Casimir inequalities for the spin-(½, ½, ½, 1, 1) Heisenberg kagome strip

Each cell n ∈ ℤ has spins aₙ, bₙ, cₙ, dₙ and fₙ of lengths ½, ½, ½, 1 and 1 (ħ = 1), and

H = Σₙ [2 (aₙ·cₙ + bₙ·cₙ + cₙ·dₙ + cₙ·fₙ + dₙ·aₙ₊₁ + fₙ·bₙ₊₁) + aₙ·dₙ + bₙ·fₙ].

Bound the ground-state energy per cell, e, in exact rationals by adding angular momenta.

Bounds and percentage ranges are rounded outwards (lower ends down, upper ends up), but a fraction's decimal after ≈ is rounded to the nearest. The gap and percentages come from the printed bounds.

Averaged over n, let x = ⟨aₙ·cₙ + bₙ·cₙ⟩/2, y = ⟨cₙ·dₙ + cₙ·fₙ⟩/2, z = ⟨aₙ·dₙ + bₙ·fₙ⟩/2 and u = ⟨dₙ·aₙ₊₁ + fₙ·bₙ₊₁⟩/2, so that e = 4x + 4y + 2z + 4u. A block here is two groups of spins, with one coupling inside each and one between them. The pairs in a group of total length A add up to [A(A + 1) − Σs(s + 1)]/2, and groups of lengths A ≥ B have a scalar product in [−B(A + 1), AB]. A block's lowest level, averaged over its images under the lattice's symmetries, is a linear inequality on the means, and a linear program combines these.

Single bonds give x ≥ −3/4, y ≥ −1, z ≥ −1 and u ≥ −1, so e ≥ −3 − 4 − 2 − 4 = −13.

Blocks of three spins:
- With a₁ + c₁ of length 0 or 1, d₁·(a₁ + c₁) + 2 a₁·c₁ is at least 0 − 3/2 = −3/2 or −2 + 1/2 = −3/2, so 2x + y + z ≥ −3/2 (the last optimum had −7/2).
- c₁·(d₁ + f₁) ≥ −½×(2 + 1), so y ≥ −3/4 (was −1).
Then e = 2(2x + y + z) + 2y + 4u ≥ −3 − 3/2 − 4 = −17/2 = −8.5. An optimal point is x = −1/8, y = −3/4, z = −1/2, u = −1. Such blocks of four, five or six gain nothing in x, y, z and u alone.

Bring in the uncoupled p = ⟨aₙ·bₙ⟩, q = ⟨dₙ·fₙ⟩ and r = ⟨aₙ·fₙ + bₙ·dₙ⟩/2, which must cancel in the end:
- With a₁ + b₁ + d₁ + f₁ of length 0, 1, 2 or 3, 4 c₁·(a₁ + b₁ + d₁ + f₁) + a₁·b₁ + a₁·d₁ + a₁·f₁ + b₁·d₁ + b₁·f₁ + d₁·f₁ is at least 0 − 11/4 = −11/4, −4 − 7/4 = −23/4, −6 + 1/4 = −23/4 or −8 + 13/4 = −19/4, so 8x + 8y + 2z + p + q + 2r ≥ −23/4.
- a₂·(d₁ + d₂) ≥ −½×(2 + 1), so z + u ≥ −3/2.
- With a₁ + d₁ and b₁ + f₁ of lengths (½, ½), (½, 3/2), (3/2, ½) or (3/2, 3/2), −3 (a₁ + d₁)·(b₁ + f₁) + a₁·d₁ + 3 b₁·f₁ is at least −3/4 − 1 − 3 = −19/4, −9/4 − 1 + 3/2 = −7/4, −9/4 + 1/2 − 3 = −19/4 or −27/4 + 1/2 + 3/2 = −19/4, so 4z − 3p − 3q − 6r ≥ −19/4.
Then e = (1/2)(8x + 8y + 2z + p + q + 2r) + (1/3)(z + u) + (1/6)(4z − 3p − 3q − 6r) + (11/3)u ≥ −23/8 − 1/2 − 19/24 − 11/3 = −47/6 ≈ −7.8333. An optimal point is x = −1/6, y = −13/24, z = −1/2, u = −1, p = −1/4, q = 1/6, r = 1/2.

All two-group blocks of up to six among seven consecutive spins (ordered a₁, b₁, c₁, d₁, f₁, a₂, …), with 18 unknowns, give e ≥ −7.6695 from 15 inequalities, a separate certificate that is not printed. The uncoupled p, q and r were picked with hindsight, by trying subsets of the means in this program's certificate.

From above, take products of blocks in which two groups at full length are coupled to their least total spin. The projection theorem gives the moments, and a bond between blocks has their product. Periods of 1 and 2 cells were searched.
- Single spins, repeated every cell: point a₁, b₁, c₁ up and d₁, f₁ down. Then x = 1/4, y = −1/2, z = −1/2 and u = −1/2, so e ≤ −4.
- Pairs, repeated every two cells: couple d₁ with a₂ to total spin ½, pointing down, so that ⟨d₁·a₂⟩ = −1, ⟨dᶻ₁⟩ = −2/3 and ⟨aᶻ₂⟩ = 1/6; likewise f₁ with b₂, pointing down; likewise d₂ with a₃, pointing up; likewise f₂ with b₃, pointing up; point c₁ up and c₂ down. Then x = −1/12, y = −1/3, z = 1/9 and u = −1, so e ≤ −49/9 ≈ −5.4444.
- Up to five spins, repeated every cell: couple c₁ + a₂ (spin 1) with d₁ to a singlet, so that, for example, ⟨c₁·d₁⟩ = −1; couple f₁ with b₂ to total spin ½, pointing up, so that ⟨f₁·b₂⟩ = −1, ⟨fᶻ₁⟩ = 2/3 and ⟨bᶻ₂⟩ = −1/6. Then x = 0, y = (−1 + 0)/2 = −1/2, z = (0 − 1/9)/2 = −1/18 and u = −1, so e ≤ −55/9 ≈ −6.1111.

Numerically, locally translation-invariant density matrices on 9 spins certify e ≥ −7.080 (1 s for the best cluster tried), and a matrix-product state of bond dimension 32 certifies e ≤ −7.002 (1 s). The gap between the rational bounds −7.6695 (from all two-group blocks) and −55/9 is 1.56, about 22% of |e| ≈ 7.002. By the numerical bounds, the rational lower bound's own error is 37 to 43% of that gap.

The matrix-product state has x = −0.0426, y = −0.6797, z = −0.1442, u = −0.9562, p = 0.1022, q = 0.6701 and r = −0.0289 (uncertified). Its excess over −47/6 is the sum of each inequality's slack times its multiplier:

inequality | slack | multiplier | product
8x + 8y + 2z + p + q + 2r ≥ −23/4 | 0.3977 | 1/2 | 0.1989
z + u ≥ −3/2 | 0.3996 | 1/3 | 0.1332
4z − 3p − 3q − 6r ≥ −19/4 | 2.0297 | 1/6 | 0.3383
u ≥ −1 | 0.0438 | 11/3 | 0.1606

These products, from the rounded means, add up to 0.8310.

With coupling J on the x, y and u bonds, e = 2Jx + 2Jy + 2z + 2Ju. Keep to coupled pairs. Other blocks then matter too:
- With c₁ + d₁ of length ½ or 3/2, 3 a₁·(c₁ + d₁) + c₁·d₁ is at least −9/4 − 1 = −13/4 or −15/4 + 1/2 = −13/4, so 3x + y + 3z ≥ −13/4.
- b₂·(f₁ + c₂) ≥ −½×(3/2 + 1), so x + u ≥ −5/4.

J | optimal x, y, z, u | e ≥
0 to 1/2 | 1/6, −3/4, −1, −1/2 | −2 − (13/6)J
1/2 to 2/3 | 1/12, −3/4, −11/12, −7/12 | −11/6 − (5/2)J
2/3 to 2 | −1/8, −3/4, −1/2, −1 | −1 − (15/4)J
2 to 4 | −1/4, −3/4, −1/4, −1 | −1/2 − 4J